Order of two Bloch levels at k = (0, 0, 3/2) in a rhombohedral lattice with space group R3̄

A particle in the infinite continuum has H = −∇² + V, with

V = 0.1 C₁ − 0.05 C₂
C₁ = cos(x + z) + cos(y − z) + cos(x − y − z)
C₂ = cos(3x − y + z) + cos(2x − 3y − z) + cos(x + 2y − z)

The coordinates are the phases bᵢ·r of the conventional cell's reciprocal basis, so ∇² = ∂x² + ∂x∂y + ∂y² + 0.25∂z², with energies in units of ħ²b₁²/2m. Reciprocal vectors G = (h, j, l) have integer entries with j + l − h divisible by 3, and |G|² = h² + hj + j² + 0.25l².

At Bloch vector k = (0, 0, 3/2), sector A is even under (x, y, z) → (y, −x + y, −z). Sector B is odd under (y, −x + y, −z). Bound their lowest levels, E_A and E_B, and Δ = E_B − E_A.

Bounds are rounded outwards (lower ones down, upper ones up), and each term in a sum's upper bound is rounded up. Percentages and bounds on Δ come from the printed numbers.

Term by term V ≥ −(0.1×3 + 0.05×3) = −0.45, and subdividing the cell proves V ≥ v = −0.27.

Sector A has symmetrized waves of kinetic energy 0.5625, 1.0625, 2.5625, …, of which five are needed.

function | kinetic energy t | mean square
f₁ = cos(3z/2) | 0.5625 | 1/2
f₂ = cos(x − z/2) + cos(y + z/2) + cos(x − y + z/2) | 1.0625 | 3/2
f₃ = cos(x + 5z/2) + cos(y − 5z/2) + cos(x − y − 5z/2) | 2.5625 | 3/2
f₄ = cos(3x − y − z/2) + cos(2x − 3y + z/2) + cos(x + 2y + z/2) | 7.0625 | 3/2
f₅ = cos(3x − y + 5z/2) + cos(2x − 3y − 5z/2) + cos(x + 2y − 5z/2) | 8.5625 | 3/2

C₁f₁ = (1/2) f₂ + (1/2) f₃
C₂f₁ = (1/2) f₄ + (1/2) f₅
Vf₁ = 0.05 f₂ + 0.05 f₃ − 0.025 f₄ − 0.025 f₅

So f₁ has energy θ = 0.5625, and squared couplings (after normalization) w₂ = 0.05²×3 = 0.0075, w₃ = 0.05²×3 = 0.0075, w₄ = 0.025²×3 = 0.001875 and w₅ = 0.025²×3 = 0.001875. Orthogonal to f₁, H ≥ t + v ≥ 1.0625 − 0.27 = 0.7925. By the Schur complement, any E below 0.7925 with Σ w/(t + v − E) ≤ θ − E is a lower bound. At E = 0.529 the sum is 0.0075/0.2635 + 0.0075/1.7635 + 0.001875/6.2635 + 0.001875/7.7635 ≤ 0.0285 + 0.0043 + 0.0003 + 0.0003 = 0.0334, and θ − E = 0.0335, so E_A ≥ 0.529. Temple's inequality, with variance Σw = 0.01875 and the second level at least 0.7925, gives 0.5625 − 0.01875/0.23 ≥ 0.480. V averages 0.1 in f₂, so f₁ + u f₂ has energy (0.5625 + 0.3 u + 3.4875 u²)/(1 + 3 u²), and u = −0.082 gives E_A ≤ 0.551.

Sector B starts at t = 0.5625, 1.0625, 2.5625, …, of which five are needed.

function | t | mean square
g₁ = sin(3z/2) | 0.5625 | 1/2
g₂ = sin(x − z/2) − sin(y + z/2) − sin(x − y + z/2) | 1.0625 | 3/2
g₃ = sin(x + 5z/2) − sin(y − 5z/2) − sin(x − y − 5z/2) | 2.5625 | 3/2
g₄ = sin(3x − y − z/2) − sin(2x − 3y + z/2) − sin(x + 2y + z/2) | 7.0625 | 3/2
g₅ = sin(3x − y + 5z/2) − sin(2x − 3y − 5z/2) − sin(x + 2y − 5z/2) | 8.5625 | 3/2

C₁g₁ = −(1/2) g₂ + (1/2) g₃
C₂g₁ = −(1/2) g₄ + (1/2) g₅
Vg₁ = −0.05 g₂ + 0.05 g₃ + 0.025 g₄ − 0.025 g₅

Here θ = 0.5625, and w₂ = 0.05²×3 = 0.0075, w₃ = 0.05²×3 = 0.0075, w₄ = 0.025²×3 = 0.001875 and w₅ = 0.025²×3 = 0.001875. E must stay below 1.0625 − 0.27 = 0.7925. At E = 0.529 the sum is 0.0075/0.2635 + 0.0075/1.7635 + 0.001875/6.2635 + 0.001875/7.7635 ≤ 0.0285 + 0.0043 + 0.0003 + 0.0003 = 0.0334, and θ − E = 0.0335, so E_B ≥ 0.529. Temple's inequality, with variance Σw = 0.01875, gives 0.5625 − 0.01875/0.23 ≥ 0.480. V averages −0.1 in g₂, so g₁ + u g₂ has energy (0.5625 − 0.3 u + 2.8875 u²)/(1 + 3 u²), and u = 0.12 gives E_B ≤ 0.545.

So far −0.022 ≤ Δ ≤ 0.016, which leaves the order open. Now let P project on a sector's n functions of least kinetic energy, listed above or not. Ritz's upper bound ignores the rest. Schur's lower bound keeps the couplings to them, but lowers V to −0.27 among them. Aronszajn's lowers W = V + 0.27 ≥ 0 to WP(PWP)⁻¹PW, and also bounds the second level, which Temple's inequality needs.

sector | n | Ritz (upper) | Schur | Aronszajn | Temple | (upper − best lower)/splitting | time
A | 1 | 0.563 | 0.529 | 0.532 | 0.496 | 551% | 4 ms
A | 3 | 0.54661 | 0.54602 | 0.54602 | 0.54045 | 10% | 4 ms
A | 7 | 0.54657 | 0.54602 | 0.54603 | 0.54065 | 9.6% | 5 ms
A | 17 | 0.5460503 | 0.5460455 | 0.5460455 | 0.5459698 | 0.085% | 5 ms
A | 38 | 0.54604570 | 0.54604568 | 0.54604568 | 0.54604530 | 0.00036% | 8 ms
B | 1 | 0.563 | 0.529 | 0.532 | 0.496 | 551% | 5 ms
B | 3 | 0.54100 | 0.54038 | 0.54039 | 0.53204 | 11% | 4 ms
B | 7 | 0.54093 | 0.54040 | 0.54040 | 0.53255 | 9.4% | 4 ms
B | 17 | 0.5404290 | 0.5404203 | 0.5404204 | 0.5402183 | 0.15% | 6 ms
B | 38 | 0.54042057 | 0.54042055 | 0.54042055 | 0.54041997 | 0.00036% | 9 ms

Hence −0.00562515 ≤ Δ ≤ −0.00562511, and B is lower. Among all the levels at this k (uncertified), E_A is band 2 and E_B is band 1.

First-order perturbation theory gives Δ = 0, missing the splitting. Second order gives 0.5625 − 0.0075/0.5 − 0.0075/2 − 0.001875/6.5 − 0.001875/8 ≈ 0.54323 for A, which is provably too low, by about 50% of |Δ|. For B it gives 0.5625 − 0.0075/0.5 − 0.0075/2 − 0.001875/6.5 − 0.001875/8 ≈ 0.54323, which is provably too high, by about 50% of |Δ|.

Against E_A ≈ 0.5460457, at n = 7 the Ritz value, 0.5465622, is 0.0005165 too high and the Schur bound, 0.5460287, is 0.0000170 too low. The omitted part of the state has mean kinetic energy 7.7 and mean potential −0.05 (uncertified), where the bound assumes −0.27. Giving every omitted function the least of their kinetic energies, 5.0625, makes the Schur bound 0.5456901, which multiplies its error by 21. Using the floor −0.45 instead makes the Schur bound 0.5460143, which multiplies its error by 1.8.